The monomer–dimer gas on a three-dimensional net with coordination 4, 5, 6 and 7

The infinite net has sites A, B, C and D in each cell (r₁,r₂,r₃). The bonds are A–B, A–B(0,−1,0), A–C, A–C(0,0,−1), A–D(0,−1,0), B–B(1,0,0), B–C, B–D, B–D(0,0,−1), C–C(1,0,0), C–D and their translates, where a bare letter means cell 0. Dimers cover bonds, no two sharing a site, with activity z = 1/4. Bound the pressure p = lim (ln Z)/N per site.

Bounds are rounded outwards (lower ones down, upper ones up). Gaps and percentages come from the printed numbers.

By Heilmann–Lieb the matching polynomial's roots are real, with squares x ≤ 4(7 − 1) = 24. So p is the mean of g(x) = ½ ln(1 + (1/4)x), whose derivatives alternate in sign. By Godsil, ⟨xᵏ⟩ counts closed walks of length 2k on the tree of self-avoiding paths.

From A, the paths of 1, 2, … steps number 5, 25, 113, 494, 2172, and the closed walks of 2, 4, … steps 5, 5² + 2×6 + 2×5 + 3 = 50, 5³ + 2×5×25 + 2×6² + 2×5² + 3² + 113 = 619, then 8483 and 123316.
From B, the paths of 1, 2, … steps number 7, 31, 133, 590, 2596, and the closed walks of 2, 4, … steps 7, 7² + 2×4 + 2×6 + 5 + 2×3 = 80, 7³ + 2×7×31 + 2×4² + 2×6² + 5² + 2×3² + 133 = 1057, then 15029 and 223534.
From C, the paths of 1, 2, … steps number 6, 27, 122, 544, 2379, and the closed walks of 2, 4, … steps 6, 6² + 2×4 + 6 + 2×5 + 3 = 63, 6³ + 2×6×27 + 2×4² + 6² + 2×5² + 3² + 122 = 789, then 10816 and 156725.
From D, the paths of 1, 2, … steps number 4, 21, 98, 428, 1887, and the closed walks of 2, 4, … steps 4, 4² + 4 + 2×6 + 5 = 37, 4³ + 2×4×21 + 4² + 2×6² + 5² + 98 = 443, then 5966 and 85817.
With three rings of 3 bonds per cell, the mean first departs from that on the tree of all non-reversing paths at k = 3: 1463/2 − 6×3/4 = 727.

For k = 0, 1, …, the moments mₖ = ⟨xᵏ⟩ begin 1, 11/2, 115/2, 727, 20147/2, 147348, 2234066, 69500995/2. The means of (24 − x)xᵏ begin 37/2, 149/2, 653, 14749/2, 94416, 1302286.

A Gauss, Radau or Lobatto rule replaces the spectrum by a few weighted nodes with the same moments up to order K, fixing none, one or both ends of x's range as nodes. The others are the roots of a polynomial that is orthogonal under the weight which vanishes at those ends. The rule integrates a Hermite interpolant of g, whose remainder has one sign, so rules with a node at 0 give lower bounds and the others upper bounds.
K = 1: Lobatto gives (37/48) g(0) + (11/48) g(24), so p ≥ 0.222.
   Gauss gives g(11/2), so p ≤ 0.433.
K = 2: Radau gives (109/230) g(0) + (121/230) g(115/11), so p ≥ 0.337.
   Radau gives 0.9263 g(149/37) + (109/1478) g(24) ≈ 0.323 + 0.072, so p ≤ 0.395.
K = 3: Lobatto gives 0.4167 g(0) + 0.5579 g(1306/149) + 0.02541 g(24) ≈ 0 + 0.3237 + 0.0247, so p ≥ 0.348.
   Gauss, from the roots of 109x² − 1643x + 2769, gives 0.6817 g(1.933) + 0.3183 g(13.14) ≈ 0.134 + 0.232, so p ≤ 0.366.
K = 4: Radau, from the roots of 2769x² − 54407x + 202789, gives 0.3095 g(0) + 0.47824 g(4.9992) + 0.21224 g(14.649) ≈ 0 + 0.19389 + 0.16337, so p ≥ 0.3572.
   Radau, from the roots of 26121x² − 351119x + 491965, gives 0.6294 g(1.589) + 0.3618 g(11.85) + 0.008827 g(24) ≈ 0.1053 + 0.2491 + 0.0086, so p ≤ 0.3630.
K = 5: Lobatto, from the roots of 491965x² − 8873774x + 29081591, gives 0.2839 g(0) + 0.4630 g(4.304) + 0.2500 g(13.73) + 0.003085 g(24) ≈ 0 + 0.1691 + 0.1861 + 0.0030, so p ≥ 0.3582.
   Gauss, from the roots of 125536x³ − 3046469x² + 17934163x − 14730601, gives 0.5036 g(0.9770) + 0.34631 g(7.7073) + 0.1501 g(15.58) ≈ 0.0550 + 0.1860 + 0.1192, so p ≤ 0.3602.

Gaps are relative to the last row's midpoint, p ≈ 0.359, and K = 9 is skipped.
K | p ≥ | p ≤ | gap/p
6 | 0.35918 | 0.35986 | 0.19%
7 | 0.35929 | 0.35954 | 0.070%
8 | 0.359412 | 0.359499 | 0.024%
10 | 0.359441 | 0.359453 | 0.0033%
11 | 0.3594432 | 0.3594476 | 0.0012%
These rules and 11 exact moments took 3 s. The Mayer series begins 11/16 − 115/128 + 727/384 − 20147/4096 ≈ −3.236, with growing terms. At K = 8, knowing only x ≤ 48 gives p ≤ 0.359518, and having no ceiling p ≤ 0.359538, which multiply the gap by 1.2 and 1.4.

The covered share of the sites is ρ = ⟨zx/(1 + zx)⟩. Its derivatives in x alternate too, and the rules without the top node are Padé approximants. These are the first few.
ρ ≤ 11z/(2 + 11z) ≤ 0.5790
ρ ≥ 121z/(22 + 230z) ≥ 0.3805
ρ ≤ (1199z + 5538z²)/(218 + 3286z + 5538z²) ≤ 0.4662
ρ ≥ (30459z + 280042z²)/(5538 + 108814z + 405578z²) ≥ 0.4323
ρ ≤ (1380896z + 19074519z² + 29461202z³)/(251072 + 6092938z + 35868326z² + 29461202z³) ≤ 0.4463
K = 11 gives 0.442303 ≤ ρ ≤ 0.442348. The Bethe approximation, which ignores rings, gives p ≈ 0.35991, and that lies 0.13% of p above the upper bound.